Free energy of a spin-1 Heisenberg cluster of six sites

Quantum spins a, b, c, d, e, f of size 1 have H = ΣJ S·S′ = a·b + a·e + a·f + b·c + b·d + b·e + c·d + d·e. With ħ and Boltzmann's constant 1, bound F = −T ln Z at T = 2.

Bounds are rounded outwards (lower ones down, upper ones up), and the gaps between them come from the printed numbers.

There are 3⁶ = 729 states. With X = S(S + 1) = 2, the means mₙ of Hⁿ over them are m₁ = 0, m₂ = ΣJ²XX′/3 = (8×2²)/3 = 32/3 and, with three triangles, abe, bcd and bde, m₃ = (2/3)ΣΠ(JX) − ΣJ³XX′/6 = (2/3)(3×8) − 32/6 = 32/3. Exact integer traces give the next ones as 304, 20600/27, 337496/27, 1301552/27.

Adding angular momenta, a·(b + f) ≥ −3, e·(a + b + d) ≥ −4 and (b·c + b·d + c·d) ≥ −3, so H ≥ −10. Parallel spins give the ceiling 8.

Z/729 is the mean over the spectrum of φ(x) = exp(−(1/2)x), whose derivatives alternate in sign. A Gauss, Radau or Lobatto rule replaces the spectrum by a few weighted nodes with the same first K moments. It fixes none, one or both of those two ends as nodes, and the others are the roots of an orthogonal polynomial. By Hermite's remainder it overestimates Z if it has a node at −10, and otherwise underestimates it.
K = 2: Radau gives (8/83) φ(−10) + (75/83) φ(16/15) ≈ 14.305 + 0.530, so F ≥ −18.578.
   Radau gives (6/7) φ(−4/3) + (1/7) φ(8) ≈ 1.669 + 0.003, so F ≤ −14.211.
K = 3: Lobatto gives (34/837) φ(−10) + 0.8590 φ(−6/13) + (149/1485) φ(8) ≈ 6.029 + 1.082 + 0.002, so F ≥ −17.108.
   Gauss, from the roots of 3x² − 3x − 32, gives 0.575665 φ((3 − √393)/6) + 0.4243 φ((3 + √393)/6) ≈ 2.3392 + 0.0633, so F ≤ −14.936.
K = 4: Radau, from the roots of 298x² − 803x − 2640, gives 0.01531 φ(−10) + 0.6720 φ(−1.920) + 0.3127 φ(4.614) ≈ 2.272 + 1.755 + 0.031, so F ≥ −15.985.
   Radau, from the roots of 34x² + 67x − 228, gives 0.3830 φ(−3.756) + 0.56279 φ(1.7854) + (101/1863) φ(8) ≈ 2.505 + 0.230 + 0.001, so F ≤ −15.196.
K = 5: Lobatto, from the roots of 22518x² + 12019x − 165936, gives 0.006378 φ(−10) + 0.48221 φ(−2.9946) + 0.4664 φ(2.461) + 0.04501 φ(8) ≈ 0.947 + 2.155 + 0.136 + 0.001, so F ≥ −15.534.
   Gauss, from the roots of 1818x³ − 3495x² − 48318x + 17888, gives 0.25162 φ(−4.4880) + 0.59747 φ(0.36250) + 0.1509 φ(6.048) ≈ 2.3730 + 0.4984 + 0.0073, so F ≤ −15.298.
K = 6: Radau, from the roots of x³ − 3.76834x² − 21.6035x + 26.1923, gives 0.0029408 φ(−10) + 0.34290 φ(−3.780) + 0.53844 φ(1.070) + 0.11572 φ(6.479) ≈ 0.436 + 2.270 + 0.315 + 0.005, so F ≥ −15.398.
   Radau, from the roots of x³ + 2.2250x² − 18.405x − 17.973, gives 0.15676 φ(−5.1298) + 0.5400 φ(−0.9168) + 0.2697 φ(3.822) + 0.03358 φ(8) ≈ 2.0378 + 0.8540 + 0.0399 + 0.0006, so F ≤ −15.334.

Twenty traces took 0.2 s. Gaps are relative to −T ln 729 − F, which is 2.16 at the last row's midpoint, and K = 11 is skipped.
K | F ≥ | F ≤ | gap
6 | −15.398 | −15.334 | 3.0%
7 | −15.359 | −15.344 | 0.69%
8 | −15.3502 | −15.3471 | 0.14%
9 | −15.34820 | −15.34765 | 0.025%
10 | −15.347879 | −15.347781 | 0.0045%
12 | −15.3478054 | −15.3478030 | 0.00011%
13 | −15.34780381 | −15.34780351 | 1.4×10⁻⁵%
For the lower bound at K = 6, the bond-by-bond floor −16 gives −15.553, and the floor −7.38 from a certified diagonalization gives −15.367.

The susceptibility has χT = tr M²e^(−H/T)/Z, with M = ΣSᶻ. The same rules bound that trace, on the spectrum weighted by M², and it is divided by the opposite bound on Z. The mean of M² over all states is ΣX/3 = 4, that of M²H is (2/9)ΣJXX′ = 64/9, and higher powers of H give 1568/27, 7408/27, 176528/81, 3345328/243. With K = 12:
T | F ≥ | F ≤ | χT ≥ | χT ≤
8 | −53.370 | −53.369 | 3.227 | 3.228
4 | −27.576 | −27.575 | 2.657 | 2.658
2 | −15.348 | −15.347 | 1.919 | 1.920
1 | −10.092 | −10.089 | 1.200 | 1.207
1/2 | −8.44 | −8.17 | 0.40 | 1.58